Ising model on the stacked triangular lattice: how to share the energy among clusters

The infinite stacked triangular lattice consists of the integer points (x, y, z), with metric R² = x² + xy + y² + 2z². Each site has a spin σ = ±1, and H = Σ J σᵢσⱼ, counting each pair once, with couplings labelled by symmetry class.

class | R² | example | pairs per site
1 | 1 | (0,0,0) to (1,0,0) | 3
2 | 2 | (0,0,0) to (0,0,1) | 1
3′ | 3 | (0,0,0) to (1,1,0), Δz = 0 | 3

Bound the ground-state energy per site, E₀, for (J₁, J₂, J₃′) = (3, 2, 1), (5, 1, −1) and (12, −2, 3).

With spatial averages C = ⟨σᵢσⱼ⟩, the energy per site is E = 3J₁C₁ + J₂C₂ + 3J₃′C₃′. If a cluster's energy ε averages to E over its symmetry images, then E₀ ≥ min ε. Equal shares divide each coefficient by the number of such terms in the cluster. Optimized shares, from a linear program, move weight between terms that are congruent under the lattice's symmetries. Consistent marginals also allow differences of congruent products that are not in H, which average to zero too. Every bound is checked exactly on all states. The clusters need not be nested, and a site's letter also stands for its value.

sites | cluster | terms in C₁, C₂, C₃′ | states up to symmetry
5 | a (0,0,0), b (1,0,0), c (0,1,0), d (1,1,0), e (1,0,1) | 5, 1, 1 | 24
8 | a (0,0,0), b (1,0,0), c (0,1,0), d (1,1,0), e (0,0,1), f (1,0,1), g (0,1,1), k (1,1,1) | 10, 4, 2 | 58
12 | a (1,0,0), b (2,0,0), c (0,1,0), d (2,1,0), e (0,2,0), f (1,2,0), g (1,0,1), k (2,0,1), l (0,1,1), m (2,1,1), o (0,2,1), p (1,2,1) | 12, 6, 12 | 237
14 | a (1,0,0), b (2,0,0), c (0,1,0), d (1,1,0), e (2,1,0), f (0,2,0), g (1,2,0), k (1,0,1), l (2,0,1), m (0,1,1), o (1,1,1), p (2,1,1), r (0,2,1), s (1,2,1) | 24, 7, 12 | 904

The 5-site cluster can be checked by hand. The table below lists its states up to symmetry and a flip of all spins, with their sums of the terms in C₁, C₂, C₃′, and their energies.
For (3, 2, 1), equal shares for (C₁, C₂, C₃′) are (9/5, 2, 3), which gives ε₁ ≥ −34/5. Adding (2/5)(ac + cd) − (4/5)bc, which averages to 0, gives ε₁′ ≥ −6.
For (5, 1, −1), equal shares are (3, 1, −3), which gives ε₂ ≥ −13. Adding −(1/2)(ac + cd) − (1/2)(ab + bd) + 2bc, which averages to 0, gives ε₂′ ≥ −9.
For (12, −2, 3), equal shares are (36/5, −2, 9), which gives ε₃ ≥ −91/5. Adding (3/5)(ac + cd) − (6/5)bc, which averages to 0, gives ε₃′ ≥ −17.

abcde | sums of its terms | 5ε₁ | 5ε₁′ | ε₂ | ε₂′ | 5ε₃ | 5ε₃′
+++++ | 5, 1, 1 | 70 | 70 | 13 | 13 | 215 | 215
++++− | 5, −1, 1 | 50 | 50 | 11 | 11 | 235 | 235
+++−+ | 1, 1, −1 | 4 | 0 | 7 | 9 | −19 | −25
+++−− | 1, −1, −1 | −16 | −20 | 5 | 7 | 1 | −5
++−++ | −1, 1, 1 | 16 | 16 | −5 | −7 | −1 | −1
++−+− | −1, −1, 1 | −4 | −4 | −7 | −9 | 19 | 19
++−−+ | −1, 1, −1 | −14 | −10 | 1 | −1 | −91 | −85
++−−− | −1, −1, −1 | −34 | −30 | −1 | −3 | −71 | −65
+−+++ | −1, −1, 1 | −4 | 4 | −7 | −9 | 19 | 31
+−++− | −1, 1, 1 | 16 | 24 | −5 | −7 | −1 | 11
+−−++ | −3, −1, 1 | −22 | −30 | −13 | −9 | −53 | −65
+−−+− | −3, 1, 1 | −2 | −10 | −11 | −7 | −73 | −85

For (3, 2, 1), take σ = −1 only where y + z ≡ 0 mod 2 (2-site cell). Its moments (C₁, C₂, C₃′) are (−1/3, −1, −1/3), so E₀ ≤ −6. The table gives a lowest state of each cluster under equal shares, and its lower bounds. Gaps, in brackets, are relative to the ordering energy (a uniformly random configuration’s energy minus this one’s), 6. Consistent marginals gain nothing over optimized shares on these clusters. An entry “same” repeats the bound to its left.

sites | lowest state | equal | optimized
5 | ++−−− | −34/5 (13%) | −6
8 | ++−−−−++ | −34/5 (13%) | −6
12 | +−−++−−++−−+ | −8 (33%) | same
14 | ++−−−++−−+++−− | −6 | same

So E₀ = −6. On 5 sites equal shares pick ++−−−, which, averaged over the cluster's symmetries, gives ⟨bc⟩ = −1 but ⟨ac⟩ = 0, although these are congruent.

For (5, 1, −1), take σ = −1 only where 2x − 2y + 3z ≡ 0, 1, 2 mod 6 (6-site cell). Its moments are (−1/3, −1, 1), so E₀ ≤ −9. Gaps, in brackets, are relative to the ordering energy, 9. Consistent marginals gain nothing over optimized shares on these clusters.

sites | lowest state | equal | optimized
5 | +−−++ | −13 (44%) | −9
8 | +−−+−++− | −13 (44%) | −9
12 | +−−++−−++−−+ | −19 (111%) | same
14 | +−−+++−−++−−−+ | −23/2 (28%) | −9

So E₀ = −9.

For (12, −2, 3), take σ = −1 only where y ≡ 0 mod 2 (2-site cell). Its moments are (−1/3, 1, −1/3), so E₀ ≤ −17. Gaps, in brackets, are relative to the ordering energy, 17. Consistent marginals gain nothing over optimized shares on these clusters.

sites | lowest state | equal | optimized
5 | ++−−+ | −91/5 (7.1%) | −17
8 | ++−−++−− | −91/5 (7.1%) | −17
12 | +−−++−+−−++− | −29 (71%) | same
14 | ++−−−++++−−−++ | −17 | same

So E₀ = −17.

The linear programs for the two largest clusters took 0.08 s on 12 sites and 0.3 s on 14 sites.